Quantum Max Cut on a graph with 6 vertices and 6 edges, with weights

On 6 qubits, hᵢⱼ = (1 − SWAPᵢⱼ)/2 projects on a singlet. Bound the top eigenvalue λ of Σ w hᵢⱼ over the 6 edges:
w = 3 on 2–3, 2–5, 2–6
w = 2 on 3–4
w = 1 on 1–2, 5–6

Bounds are rounded outwards (lower ones down, upper ones up). Percentages come from the printed bounds, and the share of λ that the matching achieves is rounded down.

Any state's score bounds λ from below. A maximum cut, {1,3,5,6} | {2,4}, misses 5–6, and scores 12/2 as a product state. Singlets on the matching 2–6, 3–4 leave 1/4 on the other edges, and score 5 + 8/4 = 7.

From above, a star of d edges has Σh ≤ (d+1)/2, so the positive parts of 2⟨h⟩ − 1 form a fractional matching. Its dual, yᵢ + yⱼ ≥ w with y = 5/2 on {2}, 2 on {3} and 1/2 on {5,6} (0 elsewhere), gives λ ≤ (13 + 5.5)/2 = 9.25.

Squares of Hermitian operators are nonnegative, and expand by h² = h and {hᵢⱼ, hᵢₖ} = (hᵢⱼ + hᵢₖ − hⱼₖ)/2.
  (4 − (h₁₂ + h₂₃) − 2(h₂₅ + h₂₆))² = 16 − 4.5(h₁₂ + h₂₃) − 8(h₂₅ + h₂₆) − 0.5h₁₃ − (h₁₅ + h₁₆ + h₃₅ + h₃₆) − 2h₅₆, weight 6
  (7 − h₁₂ − 2h₂₃ − 4(h₂₅ + h₂₆))² = 49 − 8(h₁₂ + h₅₆) − 15h₂₃ − 26(h₂₅ + h₂₆) − h₁₃ − 2(h₁₅ + h₁₆) − 4(h₃₅ + h₃₆), weight 7
  (6 − 3h₂₃ − 5h₃₄)² = 36 − 19.5h₂₃ − 27.5h₃₄ − 7.5h₂₄, weight 6
  (3 − 2(h₂₅ + h₂₆ + h₅₆))² = 9 − 6(h₂₅ + h₂₆ + h₅₆), weight 3
The weighted sum is ≥ 0, with constant 6×16 + 7×49 + 6×36 + 3×9 = 682. Dropping non-edges, each coefficient of −h should reach 83w:
  1–2: 6×4.5 + 7×8 = 83
  2–3: 6×4.5 + 7×15 + 6×19.5 = 249
  2–5, 2–6: 6×8 + 7×26 + 3×6 = 248, short by 1 each
  3–4: 6×27.5 = 165, short by 1
  5–6: 6×2 + 7×8 + 3×6 = 86
Since h ≤ 1, λ ≤ (682 + 3)/83 < 8.2531.

Diagonalization certifies 8.02335 ≤ λ ≤ 8.02336. Measured from the lower end, the stars are 15% off and these squares 2.9%. At level k of a hierarchy, a semidefinite program finds the best sum of squares of degree-k polynomials in Paulis or swaps:
  Pauli level 1 (11 moments): λ ≤ 11.5001, 43% off
  swap level 1 (38 moments): λ ≤ 8.0367, 0.17% off
  Pauli level 2 (38 moments): λ ≤ 8.0286, 0.065% off
  swap level 2 (47 moments, 0.1 s): λ ≤ 8.02336, <0.001% off

Uncertified ⟨h⟩ at swap level 1 (in brackets, the top eigenstate), for one edge of each symmetry class: 0.44 (0.44) on 1–2, 0.53 (0.52) on 2–3, 0.70 (0.70) on 2–5, 0.90 (0.90) on 3–4, 0.02 (0.00) on 5–6.

Total spin 3 scores 0. For each lower total spin S, the top eigenvalue, and its bound from swap level 1 with ⟨hS²⟩ = S(S+1)⟨h⟩ imposed:
  S = 2, irrep [5,1], dimension 6 − 1 = 5: x/2 ≈ 6.523, where x³ − 20x² + 99x − 108 = 0; bound 6.524
  S = 1, irrep [4,2], dimension 15 − 6 = 9: 8.023; bound 8.029
  S = 0, irrep [3,3], dimension 20 − 15 = 5: x/2 ≈ 7.646, where x² − 20x + 72 = 0; bound 7.646
Only S = 1 has a bound reaching λ.

By the printed squares alone, the matching achieves 7/8.2531 ≥ 84.8% of λ.